Quantum Max Cut on a graph with 10 vertices and 17 edges

On 10 qubits, hᵢⱼ = (1 − SWAPᵢⱼ)/2 projects on a singlet. Bound the top eigenvalue λ of Σ hᵢⱼ over the 17 edges 1–2, 1–8, 2–3, 2–9, 3–4, 3–5, 3–9, 4–5, 4–6, 5–6, 6–7, 6–9, 6–10, 7–8, 7–10, 8–9, 9–10.

Bounds are rounded outwards (lower ones down, upper ones up). Percentages come from the printed bounds, and the share of λ that the matching achieves is rounded down.

Any state's score bounds λ from below. A maximum cut, {1,4,5,7,9} | {2,3,6,8,10}, misses 2–3, 4–5, 6–10, and scores 14/2 as a product state. Singlets on the matching 1–2, 3–5, 4–6, 7–8, 9–10 leave 1/4 on the other edges, and score 5 + 12/4 = 8.

From above, a star of d edges has Σh ≤ (d+1)/2, so the positive parts of 2⟨h⟩ − 1 form a fractional matching. Its dual, yᵢ + yⱼ ≥ 1 with y = 1/2 on every vertex, gives λ ≤ (17 + 5)/2 = 11.

Squares of Hermitian operators are nonnegative, and expand by h² = h and {hᵢⱼ, hᵢₖ} = (hᵢⱼ + hᵢₖ − hⱼₖ)/2.
  (3 − 2(h₁,₂ + h₁,₈))² = 9 − 6(h₁,₂ + h₁,₈) − 2h₂,₈, weight 80
  (8 − 5h₁,₂ − 4(h₂,₃ + h₂,₉))² = 64 − 35h₁,₂ − 30(h₂,₃ + h₂,₉) − 10(h₁,₃ + h₁,₉) − 8h₃,₉, weight 10
  (10 − 3(h₂,₃ + h₃,₉) − 5(h₃,₄ + h₃,₅))² = 100 − 31.5(h₂,₃ + h₃,₉) − 47.5(h₃,₄ + h₃,₅) − 7.5(h₂,₄ + h₂,₅ + h₄,₉ + h₅,₉) − 4.5h₂,₉ − 12.5h₄,₅, weight 16
  (4 − 2(h₄,₆ + h₅,₆) − (h₆,₇ + h₆,₉ + h₆,₁₀))² = 16 − 7(h₄,₆ + h₅,₆) − 4(h₆,₇ + h₆,₉ + h₆,₁₀) − 2h₄,₅ − (h₄,₇ + h₄,₉ + h₄,₁₀ + h₅,₇ + h₅,₉ + h₅,₁₀) − 0.5(h₇,₉ + h₇,₁₀ + h₉,₁₀), weight 52
  (8 − 3h₆,₇ − 4h₇,₈ − 5h₇,₁₀)² = 64 − 25.5h₆,₇ − 32h₇,₈ − 37.5h₇,₁₀ − 6h₆,₈ − 7.5h₆,₁₀ − 10h₈,₁₀, weight 15
  (2 − (h₁,₈ + h₇,₈ + h₈,₉))² = 4 − 2(h₁,₈ + h₇,₈ + h₈,₉) − 0.5(h₁,₇ + h₁,₉ + h₇,₉), weight 182
  (6 − 2(h₂,₉ + h₆,₉ + h₈,₉) − h₃,₉ − 3h₉,₁₀)² = 36 − 12(h₂,₉ + h₆,₉ + h₈,₉) − 6.5h₃,₉ − 16.5h₉,₁₀ − (h₂,₃ + h₃,₆ + h₃,₈) − 2(h₂,₆ + h₂,₈ + h₆,₈) − 3(h₂,₁₀ + h₆,₁₀ + h₈,₁₀) − 1.5h₃,₁₀, weight 40
  (3 − 2(h₃,₄ + h₃,₅ + h₄,₅))² = 9 − 6(h₃,₄ + h₃,₅ + h₄,₅), weight 14
  (3 − 2(h₄,₅ + h₄,₆ + h₅,₆))² = 9 − 6(h₄,₅ + h₄,₆ + h₅,₆), weight 80
  (3 − 2(h₆,₇ + h₆,₁₀ + h₇,₁₀))² = 9 − 6(h₆,₇ + h₆,₁₀ + h₇,₁₀), weight 42
  (3 − 2(h₆,₉ + h₆,₁₀ + h₉,₁₀))² = 9 − 6(h₆,₉ + h₆,₁₀ + h₉,₁₀), weight 26
The weighted sum is ≥ 0, with constant 80×9 + 10×64 + 16×100 + 52×16 + 15×64 + 182×4 + 40×36 + 14×9 + 80×9 + 42×9 + 26×9 = 8378. Dropping non-edges, each coefficient of −h should reach 844:
  1–2: 80×6 + 10×35 = 830, short by 14
  1–8: 80×6 + 182×2 = 844
  2–3: 10×30 + 16×31.5 + 40×1 = 844
  2–9: 10×30 + 16×4.5 + 40×12 = 852
  3–4, 3–5: 16×47.5 + 14×6 = 844
  3–9: 10×8 + 16×31.5 + 40×6.5 = 844
  4–5: 16×12.5 + 52×2 + 14×6 + 80×6 = 868
  4–6, 5–6: 52×7 + 80×6 = 844
  6–7: 52×4 + 15×25.5 + 42×6 = 842.5, short by 1.5
  6–9: 52×4 + 40×12 + 26×6 = 844
  6–10: 52×4 + 15×7.5 + 40×3 + 42×6 + 26×6 = 848.5
  7–8: 15×32 + 182×2 = 844
  7–10: 52×0.5 + 15×37.5 + 42×6 = 840.5, short by 3.5
  8–9: 182×2 + 40×12 = 844
  9–10: 52×0.5 + 40×16.5 + 26×6 = 842, short by 2
Since h ≤ 1, λ ≤ (8378 + 21)/844 < 9.9515.

Diagonalization certifies 9.29525 ≤ λ ≤ 9.29526. Measured from the lower end, the stars are 18% off and these squares 7.1%. At level k of a hierarchy, a semidefinite program finds the best sum of squares of degree-k polynomials in Paulis or swaps:
  Pauli level 1 (37 moments): λ ≤ 12.6744, 36% off
  swap level 1 (471 moments, 0.1 s): λ ≤ 9.3920, 1.0% off
  Pauli level 2 (471 moments, 0.2 s): λ ≤ 9.3191, 0.26% off
  swap level 1 plus products of two edges (1667 moments, 3 s): λ ≤ 9.29526, <0.001% off

Uncertified ⟨h⟩ at swap level 1 (in brackets, the top eigenstate), for one edge of each symmetry class: 0.82 (0.85) on 1–2, 0.61 (0.58) on 1–8, 0.40 (0.27) on 2–3, 0.54 (0.57) on 2–9, 0.69 (0.73) on 3–4, 0.40 (0.39) on 3–9, 0.11 (0.00) on 4–5, 0.68 (0.73) on 4–6, 0.43 (0.39) on 6–7, 0.44 (0.43) on 6–9, 0.20 (0.13) on 6–10, 0.67 (0.65) on 7–8, 0.76 (0.80) on 7–10, 0.63 (0.66) on 8–9, 0.67 (0.65) on 9–10. The relaxation puts 7.520 on the 21 pairs within {1,2,6…10}, where a total spin ≥ 1/2 allows (7 − 1)(7 + 3)/8 = 7.5. That constraint alone gives 9.3901, closing 2% of the gap.

Total spin 5 scores 0. For each lower total spin S, the top eigenvalue, and its bound from swap level 1 with ⟨hS²⟩ = S(S+1)⟨h⟩ imposed:
  S = 4, irrep [9,1], dimension 10 − 1 = 9: x/2 ≈ 3.495, where x⁴ − 14x³ + 64x² − 114x + 64 = 0; bound 3.495
  S = 3, irrep [8,2], dimension 45 − 10 = 35: 5.917; bound 6.064
  S = 2, irrep [7,3], dimension 120 − 45 = 75: 7.719; bound 7.940
  S = 1, irrep [6,4], dimension 210 − 120 = 90: 8.795; bound 9.044
  S = 0, irrep [5,5], dimension 252 − 210 = 42: 9.295; bound 9.356
Only S = 0 has a bound reaching λ.

By the printed squares alone, the matching achieves 8/9.9515 ≥ 80.3% of λ.